Casimir bounds for Ni₄Cu₂ as a 6-site fragment of the face-centred cubic lattice

Sites 1, 2, 4, 5 are Ni²⁺ (s = 1); sites 3, 6 are Cu²⁺ (s = 1/2). H = Σ J Sᵢ·Sⱼ over 10 bonds (model values, cm⁻¹):
J = 40 on 1–3, 2–6, 3–4, 5–6
J = 12 on 1–2, 1–4, 1–5, 2–4, 2–5, 4–5
Bound E₀, the lowest of its 324 energies, by splitting H into solvable pieces.

Bounds are rounded outwards (lower ones down, upper ones up). Gaps, the slack and its shares come from the printed numbers.

If H is a sum of pieces, E₀ is at least the sum of their lowest eigenvalues. S(A) sums the spins on the sites A, so S(A)² = Σ s(s+1) + 2Σ Sᵢ·Sⱼ. Two such spins of sizes a and b, coupled to c (written a ⊗ b → c), have S(A)·S(B) = [c(c+1) − a(a+1) − b(b+1)]/2. Images are under the 8 symmetries generated by (1 2)(3 6)(4 5) and (2 5).

Minimizing each bond, E₀ ≥ −6×12×1×(1 + 1) − 4×40×(1/2)×(1 + 1) = −304. That would need S₁·S(2,3,4,5) = −3×2 − 1 = −7, below its minimum −4.5.

A star is a site with some of its neighbours. A linear program shares the couplings among stars:
  6 S₁·S(2,3,4,5) ≥ −6×1×(7/2 + 1) = −27; likewise S₂·S(1,4,5,6), S₄·S(1,2,3,5) and S₅·S(1,2,4,6)
  34 S₃·S(1,4) ≥ −34×(1/2)×(2 + 1) = −51; likewise S₆·S(2,5)
Pairs in several pieces get their full J: 2×6 = 12 on 1–2, 1–4; 34 + 6 = 40 on 1–3 (and pairs equivalent by symmetry). So E₀ ≥ −4×27 − 2×51 = −210. No weights do better: ⟨Sᵢ·Sⱼ⟩ = −1 on 1–2, 1–5, 2–4, 4–5; −0.75 on 1–3, 2–6, 3–4, 5–6; −1.75 on 1–4, 2–5 obeys all such inequalities at this energy. But it makes S(1,2,4,5)² = 8 + 2×(−4×1 − 2×1.75) = −7, below its minimum 0.

Adding triangles and tetrahedra:
  6 S(1,2,4,5)² ≥ 0
  40 S₃·S(1,4) ≥ −40×(1/2)×(2 + 1) = −60; likewise S₆·S(2,5)
Subtract the squares' s(s+1) terms, 24×2 = 48. So E₀ ≥ −2×60 − 48 = −168. Bicliques such as S(1,4)·S(2,3,5) gain nothing.

S(A)², S(B)² and S(A)·S(B) commute, so mixed pieces are solvable too, bonded or not:
  6 S(1,4)·S(2,3,5) + 2 S(1,4)² is least at 2 ⊗ 5/2 → 1/2: 6×(−7) + 2×6 = −30 [2 images]
  34 S₃·S(1,4) + 4 S(1,4)² is least at 1/2 ⊗ 2 → 3/2: 34×(−1.5) + 4×6 = −27 [2 images]
Pairs in several pieces get their full J: 2×6 = 12 on 1–2; 34 + 6 = 40 on 1–3; 8 + 4 = 12 on 1–4 (and pairs equivalent by symmetry). Subtract the squares' s(s+1) terms, 24×2 = 48. So E₀ ≥ −2×30 − 2×27 − 48 = −162.

Any state's mean energy bounds E₀ from above. A collinear state with 2, 3, 5 down frustrates 1–4, 2–5 and gives −4×20 − 4×12 + 2×12 = −104. In a coupled state Sᵢ acts as gᵢS(A) (projection theorem), with g = 1 at first. Joining A to B adds the energy K times the product S(A)·S(B), where K = Σ J gᵢgⱼ over the bonds between them:
  Align S(1,4) to 2: g = 1/2, inner bonds 12×1 = 12.
  Align S(2,5) to 2: g = 1/2, inner bonds 12×1 = 12.
  S(2,5) with S₆, 2 ⊗ 1/2 → 3/2: product (3.75 − 6 − 0.75)/2 = −1.5, K = 2×40×(1/2) = 40, energy −60; g scales by (6 − 1.5)/3.75 = 6/5 and −1/5.
  S(2,5,6) with S₃, 3/2 ⊗ 1/2 → 2: product (6 − 3.75 − 0.75)/2 = 0.75, K = 0, energy 0; g scales by (3.75 + 0.75)/6 = 3/4 and 1/4.
  S(1,4) with S(2,3,5,6), 2 ⊗ 2 → 0: product (0 − 6 − 6)/2 = −6, K = 4×12×(9/20)×(1/2) + 2×40×(1/4)×(1/2) = 20.8, energy −124.8.
So E₀ ≤ 2×12 − 60 − 124.8 = −160.8, with S = 0.

method | certified E₀ | relative gap to −160.9747
10 bonds | ≥ −304.00 | 89%
+ 46 stars | ≥ −210.00 | 30%
+ 7 triangles and tetrahedra | ≥ −168.00 | 4.4%
+ 9 bicliques | ≥ −168.00 | 4.4%
4 pieces as above | ≥ −162.00 | 0.64%
SDP, ⟨O†O⟩ ≥ 0 for O linear in the spins (5 moments, <0.1 s) | ≥ −243.96 | 52%
SDP, O quadratic (25 moments, <0.1 s) | ≥ −160.9748 | <0.001%
collinear | ≤ −104.00 | 35%
coupled | ≤ −160.80 | 0.11%
diagonalization (blocks ≤ 21, <0.1 s) | −160.9748 to −160.9747 | 0

Uncertified ⟨Sᵢ·Sⱼ⟩, averaged over images, in the ground state (coupled state in brackets): −1.357 (−1.350) on 1–2, −0.749 (−0.750) on 1–3, 1.000 (1.000) on 1–4. The last split's slack, −160.9747 + 162 = 1.0253, divides among its pieces by how far their means in that state (from unrounded correlations) exceed their minima:
piece | mean | minimum | share with images
6 S(1,4)·S(2,3,5) + 2 S(1,4)² | −29.562 | −30 | 85%
34 S₃·S(1,4) + 4 S(1,4)² | −26.925 | −27 | 15%

Diagonalization finds S = 0 for the ground state. It puts other total spins, led by 1, above −145.30, so at least 15.6747 cm⁻¹ higher.